Bosons at fillings 1/2, 1 and 30 of the lowest Landau level, with V₀ = 1, V₄ = 0.1 and V₆ = 0.5

Spinless bosons on the infinite plane are confined to the lowest Landau level, with ν particles per flux quantum. A pair with relative angular momentum m costs Vₘ, with V₀ = 1, V₄ = 0.1 and V₆ = 0.5, and all others zero. We bound e, the least energy per particle, in this projected model.

Bounds are rounded outwards: lower ones down, and upper ones (the trial states' energies) up. Gaps and percentages come from the printed numbers.

The guiding centres Rⱼ have a structure factor s = ⟨|Σⱼ exp(ik·Rⱼ)|²⟩/N ≥ 0, averaged over angles and without the mean density's peak. Write x = k² and [f] = ∫s f exp(−x/2) dx. A particle has on average aₘ = 2ν − 2(−1)ᵐ + [Lₘ] ≥ 0 partners of relative angular momentum m, with Laguerre's Lₘ(x). The statistics make aₘ = 0 for odd m. With U = L₀ + 0.1L₄ + 0.5L₆ = 8/5 − (17/5)x + (81/20)x² − (26/15)x³ + (19/60)x⁴ − (1/40)x⁵ + (1/1440)x⁶, e = ½ΣVₘaₘ = 1.6ν − 1.6 + [U]/2. Since s ≥ 0, any W ≤ U has [W] ≤ [U]. A certificate is a W whose moment the constraints bound from below. Interval arithmetic proves each inequality for all x > 0.

ν = 1/2. No short certificate was found that gains much.

ν = 1.
W = −0.219L₁ + 0.038L₃ + 0.123L₄ + 0.01L₅ + 0.501L₆ + 0.001L₇ = 0.454 − 3.45x + 8.488x²/2 − 10.685x³/6 + 7.723x⁴/24 − 3.037x⁵/120 + 0.508x⁶/720 − 0.001x⁷/5040 ≤ U

x | 0.5 | 1 | 2 | 4 | 6.5 | 10 | 14
U | 0.715 | 0.809 | 1.444 | 0.178 | 2.167 | 0.378 | −60.16
W | −0.413 | −0.236 | 0.667 | −0.066 | 2.160 | 0.175 | −60.52

So [W] = 1.588 − 0.908ν + 0.123a₄ + 0.501a₆, and e ≥ 0.34.

ν = 30.
W = −0.1L₁ + 0.4L₆ = 0.3 − 2.3x + 6x²/2 − 8x³/6 + 6x⁴/24 − 2.4x⁵/120 + 0.4x⁶/720 ≤ U

x | 0.5 | 1 | 2 | 4 | 6 | 13.2
U | 0.715 | 0.809 | 1.444 | 0.178 | 1.000 | −55.50
W | −0.252 | −0.103 | 0.429 | −0.438 | 0.900 | −60.19

So [W] = 1 − 0.6ν + 0.4a₆, and e ≥ 46.4 − 8.5 = 37.9.

From above, a condensate with one vortex in each cell of area 2π has e = νΣU(G²) exp(−G²/2), over all reciprocal vectors. The triangular lattice's first shells, of six each, have G² = 4π/√3 times 1, 3 and 4, where U = 4.286, 6756 and 85800. The table sums all shells, unrounded, and its rectangular lattice is the best of 93 shapes tried. Laughlin's 1/p state has aₘ = 0 for m < p, so its energy is at most the largest that the constraints then allow.

State | ν = 1/2 | ν = 1 | ν = 30
triangular vortex lattice | 1.652 | 3.31 | 99.1
square vortex lattice | 1.052 | 2.11 | 63.2
rectangular vortex lattice, sides 1 : √2.75 | 0.909 | 1.82 | 54.6
Laughlin fluid | 1.683 (1/2) | – | –
domains of Laughlin's 1/2 and a vortex lattice | – | 2.18 (lattice at ν = 5/4) | –

Optimized lower bounds follow, first from the pair constraints up to a given m, and last with one group of them left out.

Constraints | ν = 1/2 | ν = 1 | ν = 30 | Time
m ≤ 6 | 0 | 0.35 | 39.5 | 0.02 s
m ≤ 7 | 0 | 0.35 | 39.5 | 0.02 s
m ≤ 11 | 0 | 0.47 | 41.7 | 0.03 s
m ≤ 15 | 0 | 0.49 | 41.7 | 0.05 s
m ≤ 19 | 0 | 0.49 | 41.8 | 0.08 s
m ≤ 19 without the statistics' zeros | 0 | 0 | 35.6 | –
m ≤ 19 without aₘ ≥ 0 | −1.374 | −0.77 | 34.5 | –

With gaps relative to the best trial energy:
At ν = 1/2, 0 ≤ e ≤ 0.909 (100%); these constraints give only the trivial lower bound.
At ν = 1, 0.49 ≤ e ≤ 1.82 (73%).
At ν = 30, 41.8 ≤ e ≤ 54.6 (23%).

The first amplitudes at the relaxations' optima are uncertified, and 0 means under 0.0005. They're left out for ν = 1/2.

m | 0 | 2 | 4 | 6
ν = 1: aₘ with pair constraints | 0.77 | 6.82 | 2.27 | 0
in the best trial state | 2.63 | 3.78 | 6.67 | 0.67
ν = 30: aₘ with pair constraints | 70.97 | 154.34 | 127.41 | 0
in the best trial state | 78.96 | 113.35 | 199.97 | 20.19